Zero-point energy of ⁷⁵As¹³⁰Te from local energies

The ²Π state of ⁷⁵As¹³⁰Te, not rotating and with electron spin ignored, is modelled in cm⁻¹ on the whole line by

H = −0.7982 d²/dx² + V, V = 30760y² + 200y³ + 600y⁴, y = 1 − e⁻ˣ < 1.

Here x = 1.5(r − 2.378) for a bond length r in Å, and the reduced mass 47.517 u gives the kinetic coefficient K = 0.7982. V was fitted to CCSD(T)/def2-TZVPP energies from 2.16 to 2.65 Å (rms error 6 cm⁻¹ about its unrounded minimum) and made to keep a single well outside that range; the rounded numbers define H.

Enclose the lowest eigenvalue E₀, and test the spectroscopic formulas for ⁷⁵As¹³⁰Te against it. All claims are about this model, not about experiment.

Bounds, including any figure marked "at least", are rounded outwards (lower ones down, upper ones up). Slacks and percentages come from the printed numbers.

Expanding, V = 30760(x² − 0.9935x³ + 0.5931x⁴ + …). Perturbation theory then gives levels Y₀₀ + ωₑ(v + ½) − ωₑxₑ(v + ½)², with ωₑ = 2√(0.7982·30760) = 313.3855900, ωₑxₑ = 0.7671241 and Dunham's constant Y₀₀ = 0.0051825.

A Morse curve D(y − η)² has levels (2v + 1)√(KD)(1 − η) − K(v + ½)². With D = 30746.9 and η = −1×10⁻⁵, V minus that curve is about −3.075×10⁻⁶ − 0.6149y + 13.1y² + 200y³ + 600y⁴, which is at least −0.006 (lowest at y = 0.017). So

E₀ ≥ √(0.7982·30746.9)·1.00001 − 0.7982/4 − 0.006 ≥ 156.455.

For A = d/dx + W(y), H = K A†A + U with U = V − KW² + K(1 − y)dW/dy, so E₀ ≥ min U. A linear W repeats the Morse comparison. A term wy² in W would cancel the 200y³ at w ≈ 0.638, and keeps U bounded below for |w| < √(600/0.7982) = 27.4. Take

W = −0.49675 + 196.316y + 0.638y²,
U ≈ 156.50247 − 4.31×10⁻⁵ y − 3.118y² + 0.05153y³ + 599.7y⁴.

U has minima 156.49841 at y = −0.051 and 156.49842 at y = 0.051, so E₀ ≥ 156.4984. That removes 85% of the Morse bound's slack. It is still 0.0078 under the best upper bound below, 156.5061754. In an uncertified grid solution the discarded K⟨A†A⟩ accounts for under 10⁻⁵ cm⁻¹, and the rest is the mean of U above the bound.

From above, take φ = exp(−195.8x − 196.3e⁻ˣ). Integrating by parts, 392.6⟨yⁿ⁺¹⟩ = (1 − n)⟨yⁿ⟩ + n⟨yⁿ⁻¹⟩, so ⟨y⟩ = 0.002547, ⟨y²⟩ = 0.00254712175, ⟨y³⟩ = 6.4878×10⁻⁶ and ⟨y⁴⟩ = 1.94304×10⁻⁵. The kinetic energy is 0.7982·195.8/2, and

E₀ ≤ ⟨H⟩ ≈ 78.1437800 + 78.3494651 + 0.0012976 + 0.0116583, at most 156.506201.

The local energy Hφ/φ ≈ 156.487 + 2.409y² + 200y³ + 600y⁴ has variance σ² = 0.010875. Also V ≥ 30700y², which puts E₁ above 467.8. Temple's inequality, E₀ ≥ ⟨H⟩ − σ²/(E₁ − ⟨H⟩), then lowers ⟨H⟩ by 0.010875/(467.8 − 156.506201) ≈ 0.0000349, to E₀ ≥ 156.506165.

Now multiply φ by a polynomial F(y). Any positive ψ gives Barta's bound E₀ ≥ min Hψ/ψ, which is the factorization with W = −ψ′/ψ; a linear program chooses F for it. Temple's bound uses the F of lowest energy (Ritz's). Each slack is the distance below 156.5061754, relative to the anharmonic shift |E₀ − ωₑ/2| = 0.187.

degree ≤ | Barta | slack | Temple | slack | Ritz (upper) | time
0 | 155.85 | 351% | 156.506165 | 0.0056% | 156.506201 | 100 ms
2 | 156.459 | 25% | 156.5061661 | 0.0050% | 156.5061801 | 400 ms
4 | 156.495 | 6.0% | 156.5061753 | 5.3×10⁻⁵% | 156.5061754 | 500 ms
6 | 156.50603 | 0.078% | 156.5061753 | 5.3×10⁻⁵% | 156.5061754 | 700 ms
8 | 156.5061728 | 0.0014% | 156.5061753 | 5.3×10⁻⁵% | 156.5061754 | 1.3 s

Barta's certificate for degree ≤ 6 is F = 1 − 0.0031992y − 0.011857y² − 0.21744y³ − 0.6426y⁴ − 0.473y⁵ + 0.35y⁶. Its local energy dips to 156.506037 at y = −0.097, 156.506035 at y = −0.007 and 156.506037 at y = 0.078, while φ has an rms width of 0.050 in y. Sturm's theorem shows that neither F nor (H − 156.50603)(Fφ)/φ has a root with y ≤ 1.

Barta's bound passes Temple's for φ alone at degree 8. For ⁷⁵As¹³⁰Te the best enclosure is 156.5061753 ≤ E₀ ≤ 156.5061754 cm⁻¹. Hence ωₑ/2 = 156.693 is too high by at least 0.18, ωₑ/2 − ωₑxₑ/4 = 156.50101 is too low by at least 0.0051 and ωₑ/2 − ωₑxₑ/4 + Y₀₀ = 156.5061965 is too high by at least 2.1×10⁻⁵.

Gaps and ratios use the printed bounds unless stated. Intermediate decimals and uncertified values are each rounded from full precision, but the tested formulas use the printed constants. The final lower bound is the table's at degree 4, and the worked certificates are lower rungs.